Band bottom of a square array of antidots with plane group p4

A particle in the infinite continuum has H = −∇²/(4π²) + V. The cell is spanned by perpendicular vectors of length 1. With centres in fractional coordinates, V = 4 in discs of radius 0.11 centred at (0.15, 3/4), (1/4, 0.15), (3/4, 0.85) and (0.85, 1/4); and V = 0 elsewhere. Bound its least energy E₀.

Bounds are rounded outwards (lower ones down, upper ones up), and each term in a sum's upper bound is rounded up. Percentage widths come from the printed numbers.

The discs fill f = 4×π×0.11² ≈ 0.15205 of the cell. So ⟨V⟩ ≈ 0.6082, its variance is σ² ≈ 2.063, and 0 ≤ E₀ ≤ 0.609. Wave vectors are listed in the reciprocal basis, so exp(2πi G·r) is periodic for integers G = (h, j), and |G|² = h² + j². The ground state is periodic, and every wave but the constant has kinetic energy t = |G|² ≥ 1. Temple's bound is ⟨V⟩ − σ²/(1 − ⟨V⟩) ≥ −4.66, no better than min V. Capping all those t at 1 lowers H to 1 + V minus the projector on the constant. So E is a lower bound if 1 + V − E is positive, with harmonic mean at least 1. At E = 0.124 that mean is 1/(0.15205/4.876 + 0.84795/0.876) ≈ 1.0008.

The Fourier coefficients are V(G) = V f F S, where F = 2J₁(x)/x at x = 2π|G| × radius, and S is the mean of exp(−2πi G·r) over the centres. Let w sum |V(G)|² over a set of equivalent G, so that by Parseval the w total σ². Among the first shells, it vanishes for (1, 1). Off the constant, H ≥ t, so by the Schur complement any E below 1 with Σ w/(t − E) ≤ ⟨V⟩ − E is a lower bound. Try E = 0.172, with F and w calculated from unrounded values:

G | count | t | x | F | S | w | w/(t − 0.172) ≤
(1, 0) | 4 | 1 | 0.69 | 0.941 | 0.294 | 0.1133 | 0.1369
(2, 0) | 4 | 4 | 1.38 | 0.779 | −0.655 | 0.38509 | 0.1006
(2, 1) | 4 | 5 | 1.55 | 0.730 | 0.182 | 0.0260 | 0.0054
(1, 2) | 4 | 5 | 1.55 | 0.730 | −0.769 | 0.4665 | 0.0967
(2, 2) | 4 | 8 | 1.95 | 0.593 | 0.309 | 0.0496 | 0.0064
(3, 0) | 4 | 9 | 2.07 | 0.551 | −0.476 | 0.101 | 0.0115
(3, 1) | 4 | 10 | 2.19 | 0.511 | 0.559 | 0.1205 | 0.0123
(1, 3) | 4 | 10 | 2.19 | 0.511 | −0.559 | 0.1205 | 0.0123

The remaining 0.681, or 33% of σ², has t ≥ 13 and adds at most 0.0531. The total, 0.4352, is under ⟨V⟩ − E ≥ 0.4362, so E₀ ≥ 0.172, which beats 0.124.

Now keep all waves below t = Λ, and write [g] for a function's matrix in them. Schur's bound subtracts ([V²] − [V]²)/(Λ − E) from [V]. Capping the kinetic energy at Λ replaces [V] by [1/(Λ + V − E)]⁻¹ − Λ + E, since a positive g is at least [1/g]⁻¹. Either way, E is a lower bound if t plus that matrix has no eigenvalue below E.

waves | Λ | Ritz (upper) | Schur | capped | width/(⟨V⟩ − E₀) | time
1 | 1 | 0.61 | −0.65 | 0.12 | 193% | 3 ms
9 | 4 | 0.48 | 0.10 | 0.28 | 79% | 3 ms
21 | 8 | 0.375 | 0.318 | 0.330 | 18% | 3 ms
69 | 25 | 0.3567 | 0.3487 | 0.3494 | 2.9% | 8 ms
193 | 64 | 0.3554 | 0.3533 | 0.3533 | 0.83% | 49 ms
593 | 193 | 0.35477 | 0.35439 | 0.35439 | 0.15% | 0.6 s

So 0.35439 ≤ E₀ ≤ 0.35477. From 69 waves on, the width falls about as Λ^−1.4. The Ritz state has kinetic energy 0.16, and 4.8% of its weight in the discs, which fill 15%.

Second-order perturbation theory has Σw/t ≈ 0.1133 + 0.0963 + 0.0052 + 0.0933 + 0.0062 + 0.0112 + 0.0121 + 0.0121, plus at most 0.0524. Its energy, in [0.206, 0.259], is provably too low.

At other strengths:

V scaled by | ⟨V⟩ | capped, one wave | E₀ from 193 waves
−1 | −0.608 | −3.191 | [−1.1188, −1.1096]
0.25 | 0.152 | 0.079 | [0.1307, 0.1310]
1 | 0.608 | 0.124 | [0.3533, 0.3554]
4 | 2.433 | 0.144 | [0.5831, 0.5920]